Weighted clusters for the spin-1/2 Heisenberg model in a field on a three-coordinated tetragonal net, J = (0.8, 1, 1), h = 2

Spins 1/2 sit on an infinite three-coordinated tetragonal net. Its 3D cell has eight sites (A1 to A8), and A7(0,0,1) is A7 shifted by (0,0,1) cells. Each cell's twelve bonds form three symmetry classes:
class 1, J₁ = 0.8: A1–A8, A2–A3, A4–A5, A6–A7 (making dimers)
class 2, J₂ = 1: A1–A6, A2–A5, A3–A4, A7–A8 (making dimers)
class 3, J₃ = 1: A1–A2, A3–A7(0,0,1), A4–A8(0,1,1), A5–A6(−1,0,0) (making dimers)
H = Σ J Sᵢ·Sⱼ − h Σ Sᶻᵢ counts each bond once, with h = 2 and ħ = 1. Bound the ground-state energy per site, e.

Bounds are rounded outwards (lower ones down, upper ones up), and a tiny safety margin can shift even round values. Unless stated otherwise, gaps and percentages come from the printed numbers.

Let c₁, c₂, c₃ be the means of ⟨S·S⟩ over each class and m that of ⟨Sᶻ⟩ over the sites. Then e = 0.4 c₁ + 0.5 c₂ + 0.5 c₃ − 2m. Let each bond take the field (5/7)|J| from each end. One bond splits by its total Sᶻ, with levels −0.6, 0.2, −13/35, 27/35 in class 1; −0.75, 0.25, −13/28, 27/28 in classes 2 and 3. Term by term, e ≥ −(1/2) × 0.6 − 0.75 = −1.0500.

Any state bounds e from above. These repeat a unit along the given cell vectors, perhaps with commuting or disjoint gates on top, so that interval arithmetic can evaluate them on the infinite lattice.
optimized unit | repeated by | e ≤
16 unentangled spins | (1,1,2) (1,0,0) (0,1,0) | −0.7071
16 spins with 24 commuting gates exp(−iθSᶻSᶻ), one a bond, in local axes | (1,1,2) (1,0,0) (0,1,0) | −0.7414
one 16-site cluster | (1,1,2) (1,0,0) (0,1,0) | −0.7427
one 16-site cluster joined by three 4-site and one 3-site gate | (1,1,2) (1,0,0) (0,1,0) | −0.7545

For Anderson's cluster bound, spread one cell's total couplings, 3.2 for c₁, 4 for c₂, 4 for c₃ and −16 for m, over the matching terms in a cluster, to make an operator W. Averaged over its symmetry copies, ⟨W⟩ = 8e in the ground state, so e ≥ λ/8 for its lowest eigenvalue λ. The weights can be tuned, and other terms added with weights that cancel over equivalent places, since neither changes that average. These are six of 50 clusters tried with tuned weights, each the best trade-off of bound and simplicity in its size range, except V, picked as a weaker contrast:
I, a class-2 bond with its four neighbours: A1, A6, A7, A8, A2, A5(1,0,0)
II, a square with its four neighbours: A1, A6, A7, A8, A2, A3(0,0,−1), A5(1,0,0), A4(0,−1,−1)
III, a class-2 bond with its four neighbours and four further sites: A1, A6, A7, A8, A2, A5(1,0,0), A3(0,0,−1), A4(0,−1,−1), A5, A2(1,0,0)
IV, a class-2 bond with its four neighbours and six further sites: A1, A6, A7, A8, A2, A5(1,0,0), A3(0,0,−1), A4(0,−1,−1), A3, A4(1,0,0), A5, A2(1,0,0)
V, a square with its four neighbours and four further sites: A1, A6, A7, A8, A2, A3(0,0,−1), A5(1,0,0), A4(0,−1,−1), A3, A2(0,0,−1), A4(1,0,0), A5(0,−1,−1)
VI, a class-2 bond with its four neighbours and eight further sites: A1, A6, A7, A8, A2, A5(1,0,0), A3(0,0,−1), A4(0,−1,−1), A3, A4(1,0,0), A5, A2(1,0,0), A4(0,0,−1), A3(0,−1,−1)

The table has certified lower bounds on e, with the number of free weights in brackets. The gap is from a row's best bound to the best trial state's energy, relative to that energy's magnitude, 0.7545.
cluster | sites | bonds by class | equal weights | tuned weights | added pair terms | added three-site terms | gap | seconds
I | 6 | 2+2+2 | −0.8756 | −0.7917 (3) | −0.7913 (5) | −0.7913 (9) | 4.9% | 0.3
II | 8 | 2+2+4 | −0.9806 | −0.7835 (1) | none free | none free | 3.8% | 0.6
III | 10 | 2+4+4 | −0.9169 | −0.7776 (7) | −0.7752 (23) | −0.7749 (87) | 2.7% | 1
IV | 12 | 4+4+4 | −0.9160 | −0.7752 (9) | −0.7717 (33) | −0.7713 (129) | 2.2% | 47
V | 12 | 6+2+4 | −1.0163 | −0.7778 (3) | −0.7747 (7) | −0.7743 (15) | 2.6% | 3
VI | 14 | 4+6+4 | −0.9099 | −0.7727 (11) | −0.7701 (53) | not run | 2.1% | 31
On VI, tuned weights close 88% of the gap from −0.9099 and added pair terms 1.7%.

Number the sites of IV from 1 to 12. Each row's terms share its weight evenly.
for | terms | equal weight | mean in a ground state of that W | tuned weight
c₁ | 1–4, 2–3 | 1.6 | −0.177 | 2.78
c₁ | 5–9, 6–10 | 1.6 | −0.268 | 0.42
c₂ | 1–2 | 1 | −0.089 | 2.02
c₂ | 3–4 | 1 | −0.568 | 1.29
c₂ | 5–11, 6–12 | 2 | −0.346 | 0.69
c₃ | 1–5, 2–6 | 2 | −0.495 | 2.7
c₃ | 3–7, 4–8 | 2 | −0.138 | 1.3
m | 1, 2 | −8/3 | 0.258 | −6.94
m | 3, 4 | −8/3 | 0.068 | −4.68
m | 5, 6 | −8/3 | −0.139 | −2.73
m | 7, 8 | −8/3 | 0.449 | −0.85
m | 9, 10 | −8/3 | 0.452 | −0.29
m | 11, 12 | −8/3 | 0.413 | −0.51
Equal weights let m be −0.139 on site 5 but 0.452 on the equivalent site 9. Tuning gives these two terms the weights −1.4 and −0.15, and both means become 0.255 in a mixture of the tuned W's lowest states. For total Sᶻ = 1, 2, 3, 4, 5, W's lowest levels are −6.0276, −6.1324, −6.2011, −6.2010, −6.0832, and no other sector goes below the least of them. With these rounded weights, interval Cholesky factorization proves W ≥ −6.2011, so e ≥ −0.7752.

That optimum still tells apart operators that the lattice makes equivalent. Added terms equalize the sets (a) and (b) in turn, each the best of up to four tried, using two of the 24 further free weights.
set | added terms | mean just before its turn | weight
(a) | SˣSˣ + SʸSʸ on 1–3, 2–4 | 0.178 | −0.51
(a) | SˣSˣ + SʸSʸ on 9–11, 10–12 | 0.232 | 0.51
(b) | SˣSˣ + SʸSʸ on 5–6 | −0.136 | 0.26
(b) | SˣSˣ + SʸSʸ on 7–8 | −0.199 | −0.26
The 13 earlier weights are now 2.27, 0.93, 1.81, 1.05, 1.14, 2.81, 1.19, −6.42, −4.07, −3.71, −0.66, −0.48, −0.66. With this rounding, W ≥ −6.1781, so e ≥ −0.7723, a gain of 0.0029. With unrounded weights, the two steps bring 60% and 40% of the gain. The table's −0.7717 comes from a separate certificate, with all 33 free weights tuned to seven decimals.

The best lower bound is the table's entry for VI with added pair terms, whose certificate isn't printed. So −0.7701 ≤ e ≤ −0.7545, which is 0.0474 to 0.0630 below the unentangled state's −0.7071. Diagonalizing 16 sites with periods (1,1,2) (1,0,0) (0,1,0) gives an uncertified −0.7690.
uncertified mean | optimum of cluster VI | best trial state | difference × coefficient in e
c₁ | −0.1600 | −0.1330 | 0.0108
c₂ | −0.1733 | −0.1576 | 0.0079
c₃ | −0.1597 | −0.1390 | 0.0104
m | 0.2698 | 0.2765 | −0.0134
The last column adds up to 0.0157, which differs from cluster VI's gap of 0.0156 owing to rounding.

Retuning cluster IV, without added terms, at other values of h gives these bounds, beside its uncertified means:
h | e ≥ | c₁ | c₂ | c₃ | m
0.5 | −0.5552 | −0.33 | −0.41 | −0.39 | 0.05
1 | −0.5934 | −0.30 | −0.37 | −0.37 | 0.11
1.5 | −0.6648 | −0.26 | −0.30 | −0.31 | 0.17
2.5 | −0.9292 | −0.03 | −0.03 | −0.03 | 0.36
3 | −1.1501 | 0.25 | 0.25 | 0.25 | 0.50
4 | −1.6501 | 0.25 | 0.25 | 0.25 | 0.50
Used as a trial state at another h, the original ground state has energy e + (−m)(h − 2), which can't be below that row's bound. Since e ≤ −0.7545, h = 2.5 gives m ≤ (−0.9292 + 0.7545)/(−0.5) ≤ 0.350 and h = 1.5 gives m ≥ (−0.6648 + 0.7545)/0.5 ≥ 0.179.